Bounds on ground-state correlations in the Kondo–Heisenberg model on the square lattice at n = 4/5

Spin-½ electrons move on an infinite two-dimensional lattice. Each site i also has a localized spin ½, labelled i′. The bond vectors, in the lattice basis, are (1,0), (0,1). Each site has four bonds.

  H = Σ_bonds [−t T_ij + J′ S_i′·S_j′] + Σ_sites J_K S_i·S_i′,

with T_ij = Σ_σ (c†_iσ c_jσ + h.c.), n_i = n_i↑ + n_i↓ and S_i the spin at i. Here t = 1, J′ = 0.2 and J_K = 4. There are n = 4/5 electrons per site, and e is the ground-state energy per site. What can be proved about ⟨S(00)·S(00′)⟩ and ⟨d(00)⟩, with d_i = n_i↑ n_i↓, and about other local means, in any ground state averaged over the translations and point symmetries of H? Sites are named by position, so 10 is the site at (1,0).

Bounds and proved ranges are rounded outwards (lower ends down, upper ends up), and a tiny safety margin can shift even round values. Percentages and ratios come from the printed numbers.

Averaging also over spin rotations changes none of the means bounded here. The state's expectation values (moments) have the given density, and obey four more kinds of constraint. Minimizing and maximizing a mean over all symmetric moments that do so is a semidefinite program, whose dual certifies the range.

Positivity: ⟨O†O⟩ ≥ 0 for every O on one bond, and for all linear combinations of the following. Operators are taken from windows: those of radius 0 to 3, counted in bonds, around the site 00 hold 1, 5, 13 and 25 sites. The largest supplies c_i; {b_i, S_i′ c_i}. That of radius 1 supplies S_i; {n_i, n_i², S_i S_i′}; c_i c_i; c†_i c_j; c_i c_j; ñ_i c_j; S_i c_j; c†_i c_j c_j; S_i S_j; S_i c_l. Here a pair i, j is a bond; l is two bonds from i; ñ_i = n_i − 1; b_iσ = (2n_i,−σ − 1)c_iσ. Adjoints and all spin components are included, and an index may be primed. These involve 801 moments and give e ≥ −3.076.

Energy: a ground state lies below every trial state. Uncorrelated sites, filled at random so as to minimize just the on-site terms, have energy −2.4. A Fermi sea among frozen local spins (hardly any net spin) gives e ≤ −1.920. Separate strips holding 4/5 of the bonds, in matrix-product states of bond dimension 120, give e ≤ −2.868. So the moments' energy is held below −2.868.

Stationarity: ⟨[H, O]⟩ = 0 for every number-conserving O. A search among O of low degree gave six independent equations with no new moments, raising the bound to −3.071.

Stability: the state is a ground state of H − μN for some chemical potential μ, so ⟨O†[H − μN, O]⟩ ≥ 0. This is imposed for linear combinations of one-site operators from the window of radius 1. Since μ is unknown, they have to conserve N. For Hermitian O it is the sum rule ⟨[O, [H, O]]⟩ ≥ 0, and with X_ij = Σ_σ (c†_iσ c_jσ + h.c.) n_i,−σ:
  O = n(00) gives 4⟨T(00,01)⟩ ≥ 0;
  O = d(00) gives 4⟨X(00,01)⟩ ≥ 0;
  O = Sᶻ(00) gives −(8/3)⟨S(00)·S(00′)⟩ + ⟨T(00,01)⟩ ≥ 0.

The table has the proved ranges as constraints are added, and then as some are weakened again.
constraints | ⟨S(00)·S(00′)⟩ | ⟨d(00)⟩ | seconds
single bonds and energy | −0.600 to 0.103 | 0.000 to 0.325 | 0.1
positivity and energy | −0.596 to −0.344 | 0.000 to 0.111 | 10
+ stationarity | −0.579 to −0.381 | 0.002 to 0.091 | 9
+ stability | −0.578 to −0.381 | 0.002 to 0.091 | 10
all four, with the mean-field ceiling −1.920 | −0.581 to −0.080 | 0.000 to 0.242 | 13
no energy ceiling | −0.581 to 0.025 | 0.000 to 0.401 | 9
no energy ceiling and no stability | −0.585 to 0.201 | 0.000 to 0.401 | 6
For ⟨S(00)·S(00′)⟩, stationarity narrows the range by 21%. With no ceiling it is 3.1 times as wide, and there stability cuts 23% of the range. For ⟨d(00)⟩, stationarity narrows the range by 20%. With no ceiling it is 4.5 times as wide.

With all constraints, and P_ij = c†_i↑ c†_i↓ c_j↓ c_j↑ + h.c., the proved ranges are these, beside uncertified values.
mean | bonds apart | proved range | best trial state | mean field
⟨d(00)⟩ | 0 | 0.002 to 0.091 | 0.019 | 0.117
⟨T(00,01)⟩ | 1 | 0.273 to 0.622 | 0.327 | 0.704
⟨T(00,20)⟩ | 2 | −0.333 to 0.366 | −0.014 | −0.057
⟨T(01,10)⟩ | 2 | −0.263 to 0.310 | −0.015 | 0.226
⟨S(00)·S(00′)⟩ | 0 | −0.578 to −0.381 | −0.554 | −0.103
⟨S(00′)·S(01′)⟩ | 1 | −0.277 to 0.130 | −0.001 | −0.250
⟨S(00)·S(01)⟩ | 1 | −0.116 to 0.043 | −0.012 | −0.089
⟨S(00)·S(20)⟩ | 2 | −0.206 to 0.149 | −0.001 | 0.043
⟨S(00′)·S(20′)⟩ | 2 | −0.471 to 0.250 | −0.010 | 0.250
⟨S(01)·S(10)⟩ | 2 | −0.144 to 0.123 | −0.001 | 0.038
⟨S(01′)·S(10′)⟩ | 2 | −0.382 to 0.250 | −0.025 | 0.250
⟨n(00) n(01)⟩ | 1 | 0.444 to 0.775 | 0.611 | 0.578
⟨n(01) n(10)⟩ | 2 | 0.365 to 0.907 | 0.632 | 0.634
⟨n(00) n(20)⟩ | 2 | 0.358 to 0.918 | 0.631 | 0.638
⟨P(00,01)⟩ | 1 | −0.072 to 0.127 | 0.010 | 0.062

The sign of the spin correlation is antiferromagnetic for ⟨S(00)·S(00′)⟩, and left open for ⟨S(00′)·S(01′)⟩, ⟨S(00)·S(01)⟩, ⟨S(00)·S(20)⟩, ⟨S(00′)·S(20′)⟩, ⟨S(01)·S(10)⟩ and ⟨S(01′)·S(10′)⟩. The ranges exclude the mean-field value of ⟨d(00)⟩, ⟨T(00,01)⟩ and ⟨S(00)·S(00′)⟩. The energy itself is known to 43% of the 0.468 gained over the uncorrelated sites: −3.071 ≤ e ≤ −2.868.